A parabolic quantum dot with Dresselhaus coupling and an exchange field

An electron in the continuum plane has H = ½π² + ½r² + 0.75(σ_xπ_x − σ_yπ_y) + σ_z, with π = p, Pauli matrices σ and ħ = m = e = 1. Enclose E, the lowest level with J = L_z − σ_z/2 = −1/2.

Bounds, including intermediate ones, are rounded outwards (lower ones down, upper ones up). Relative gaps and percentages come from the printed numbers.

With n₊ and n₋ circular quanta, L_z = n₊ − n₋ and the energy is 1 + n₊ + n₋ + σ_z. The coupling raises n₊ while turning ↓ to ↑, with the squared element 0.5625(n₊ + 1), and raises n₋ while turning ↑ to ↓, with 0.5625(n₋ + 1). The sector is a chain with energies aᵢ and bonds bᵢ from i to i + 1:
i | n₊, n₋, spin | aᵢ | bᵢ²
0 | 0, 0, ↑ | 2 | 0.5625
1 | 0, 1, ↓ | 1 | 0.5625
2 | 1, 1, ↑ | 4 | 1.125
3 | 1, 2, ↓ | 3 | 1.125
4 | 2, 2, ↑ | 6 | 1.6875
5 | 2, 3, ↓ | 5 | 1.6875
6 | 3, 3, ↑ | 8 | 2.25
7 | 3, 4, ↓ | 7 | 2.25

Read as a gauge field, the coupling costs 0.5625, and the diamagnetic inequality gives H ≥ 1 − 0.5625 − 1 = −0.5625.

Cutting the chain gives upper bounds. For lower bounds, Cauchy–Schwarz trades each bond b of the tail for shifts −w and −b²/w of its two sites. If the tail then stays above ε, there are at most as many levels below ε as negative pivots dᵢ = aᵢ − ε − bᵢ²/dᵢ₊₁.

Keep 3 sites, with w alternating between 0.5 and 0.29 from b₂ on. Site 3 becomes 3 − 0.29 − 1.125/0.5 ≥ 0.460, and site 4 becomes 6 − 0.5 − 1.125/0.29 ≥ 1.620. Every two sites these rise by 0.88 and 0.060. At ε = 0.452:
  d₂ = 3.548 − 0.5 ≈ 3.048
  d₁ = 0.548 − 0.5625/3.048 ≈ 0.363453
  d₀ = 1.548 − 0.5625/0.363453 ≈ 0.00034
With no negative pivots, E ≥ 0.452. The plain cut at ε = 0.473 has
  d₂ = 3.527
  d₁ = 0.527 − 0.5625/3.527 ≈ 0.36752
  d₀ = 1.527 − 0.5625/0.36752 ≈ −0.0035
With one negative pivot, E ≤ 0.473.

Keep 6 sites, with w alternating between 0.29 and 0.36 from b₅ on. Site 6 becomes 8 − 0.36 − 1.6875/0.29 ≥ 1.821034, and site 7 becomes 7 − 0.29 − 2.25/0.36 ≥ 0.460000. Every two sites these rise by 0.060 and 0.44. At ε = 0.452848:
  d₅ = 4.547152 − 0.29 ≈ 4.25715
  d₄ = 5.547152 − 1.6875/4.25715 ≈ 5.15076
  d₃ = 2.547152 − 1.125/5.15076 ≈ 2.328738
  d₂ = 3.547152 − 1.125/2.328738 ≈ 3.064058
  d₁ = 0.547152 − 0.5625/3.064058 ≈ 0.3635719
  d₀ = 1.547152 − 0.5625/0.3635719 ≈ 0.0000027
With no negative pivots, E ≥ 0.452848. The plain cut at ε = 0.452859 has
  d₅ = 4.547141
  d₄ = 5.547141 − 1.6875/4.54714 ≈ 5.176029
  d₃ = 2.547141 − 1.125/5.176029 ≈ 2.3297929
  d₂ = 3.547141 − 1.125/2.3297929 ≈ 3.06426546
  d₁ = 0.547141 − 0.5625/3.06426546 ≈ 0.36357335
  d₀ = 1.547141 − 0.5625/0.36357335 ≈ −0.0000021
With one negative pivot, E ≤ 0.452859.

In exact arithmetic, with gaps relative to the oscillator energy 1:
sites | first w | lower | upper | relative gap | seconds
1 | 1.7 | 0.2 | 2.1 | 1.9 | 0.03
2 | 0.29 | 0.36 | 0.60 | 0.24 | 0.05
3 | 0.5 | 0.452 | 0.473 | 0.021 | 0.04
4 | 0.29 | 0.4521 | 0.4548 | 0.0027 | 0.04
5 | 0.4 | 0.45284 | 0.45300 | 1.6e-4 | 0.04
6 | 0.29 | 0.452848 | 0.452859 | 1.1e-5 | 0.04
8 | 0.29 | 0.452850535 | 0.452850555 | 2.0e-8 | 0.04

The eigenstate's weights on sites 0 to 5 are about 0.17967, 0.76458, 0.04581, 0.00950, 4.0e-4 and 3.6e-5 (uncertified). They give ⟨σ_z⟩ ≈ −0.548. Second-order perturbation theory from site 1 gives 1 − 0.5625/1 − 0.5625/3 ≈ 0.250, which is below the best lower bound by 20% of 1.

The lowest level at six values of J:
J | without the coupling | lower | upper
3/2 | 1 | 0.63564 | 0.63565
1/2 | 0 | −0.19349 | −0.19348
−1/2 | 1 | 0.45285 | 0.45286
−3/2 | 2 | 1.19740 | 1.19741
−5/2 | 3 | 1.98667 | 1.98668
−7/2 | 4 | 2.80312 | 2.80313
Of these, J = 1/2 is the lowest. Any other J has n₊ ≥ 2 or n₋ ≥ 4, so its quanta carry at least 2. Completing squares with a share 0.55 of that energy absorbs the coupling, and leaves at least 1 + 0.45·2 + min(−1 − 0.5625/0.55, 1 − 0.5625/0.55) ≥ −0.123, so J = 1/2 is the ground state.